Handy–Bessis bounds for the well cosh x

A particle on the whole line has H = p² + V, with V = cosh x and ħ = 2m = 1. Bound the lowest level, E₀.

Bounds are rounded outwards (lower ones down, upper ones up). Widths and widening factors come from the printed numbers.

In z = eˣ the potential is 0.5z + 0.5z⁻¹, and a prime is d/dx = z d/dz. The lowest state has no node, so μₜ = ∫zᵗψ dx are the moments of a positive measure. For a test function h, (H − E)h = R with
  R = −h″ + (0.5z + 0.5z⁻¹ − E)h.
At E = E₀, ∫Rψ dx = 0. Taking h = zᵗ for any integer t gives
  0.5μₜ₊₁ − [t² + E]μₜ + 0.5μₜ₋₁ = 0
With μ₀ = 1 and μ₋ₜ = μₜ, in terms of E alone,
  μ₁ = E
  μ₂ = −1 + 2E + 2E²
  μ₃ = −8 + 13E + 20E² + 4E³
  μ₄ = −143 + 216E + 384E² + 112E³ + 8E⁴
  μ₅ = −4568 + 6613E + 12700E² + 4348E³ + 480E⁴ + 16E⁵

Their Hankel matrix must be positive, also when weighted by z. Where that fails, some h has R > 0, which the integral above forbids at E₀. At E = 1.34,
  h = z⁴ − 100z³ + 4000z² − 50000z + 294000 − 50000z⁻¹ + 4000z⁻² − 100z⁻³ + z⁻⁴
  h″ = 16z⁴ − 900z³ + 16000z² − 50000z − 50000z⁻¹ + 16000z⁻² − 900z⁻³ + 16z⁻⁴
  R = 0.5z⁵ − 67.34z⁴ + 3034.5z³ − 46410z² + 266000z − 443960 + 266000z⁻¹ − 46410z⁻² + 3034.5z⁻³ − 67.34z⁻⁴ + 0.5z⁻⁵
R is positive for z > 0, with minimum 1200 at z ≈ 1.00. As h > 0 too, the local energy E + R/h exceeds E, and E₀ > 1.34 (Barta).
At E = 3.6,
  h = z⁵ − 200z⁴ + 16000z³ − 500000z² + 7600000z − 38000000 + 7600000z⁻¹ − 500000z⁻² + 16000z⁻³ − 200z⁻⁴ + z⁻⁵
  h″ = 25z⁵ − 3200z⁴ + 144000z³ − 2000000z² + 7600000z + 7600000z⁻¹ − 2000000z⁻² + 144000z⁻³ − 3200z⁻⁴ + 25z⁻⁵
  R = 0.5z⁶ − 128.6z⁵ + 11920.5z⁴ − 451700z³ + 7608000z² − 54210000z + 144400000 − 54210000z⁻¹ + 7608000z⁻² − 451700z⁻³ + 11920.5z⁻⁴ − 128.6z⁻⁵ + 0.5z⁻⁶
R is positive for z > 0, with minimum 1.0×10⁶ at z ≈ 0.160 and 6.26. Here h changes sign at z ≈ 0.119 and 8.41. Kept only where h < 0, so that hR < 0, the test function is a trial state of energy below E, so E₀ < 3.6.
The table has the best bounds found as more moments are used, each with an exactly checked h. Diagonalization guides the search for E. The interval's width is relative to the first excitation energy, E₁ − E₀ ≈ 1.63.

moments | matrix size | E₀ | width | seconds
z⁻¹ to z | 2 | ≥ 0.99 | — | 0.02
z⁻² to z² | 3 | ≥ 0.99 | — | 0.02
z⁻³ to z³ | 4 | ≥ 1.23 | — | 0.03
z⁻⁴ to z⁴ | 5 | [1.23, 5.30] | 2.5 | 0.05
z⁻⁵ to z⁵ | 6 | [1.37, 5.30] | 2.4 | 0.05
z⁻⁶ to z⁶ | 7 | [1.37, 3.01] | 1.0 | 0.05
z⁻⁷ to z⁷ | 8 | [1.46, 3.01] | 0.95 | 0.05
z⁻⁸ to z⁸ | 9 | [1.46, 2.47] | 0.62 | 0.05
z⁻¹⁰ to z¹⁰ | 11 | [1.51, 2.23] | 0.44 | 0.09
z⁻¹² to z¹² | 13 | [1.56, 2.11] | 0.34 | 0.1
z⁻¹⁴ to z¹⁴ | 15 | [1.59, 2.03] | 0.27 | 0.2
z⁻¹⁶ to z¹⁶ | 17 | [1.61, 1.98] | 0.23 | 0.3

With moments from z⁻¹⁶ to z¹⁶: leaving out the matrix weighted by z widens the interval to [1.18, 1.98], by a factor of 2.2.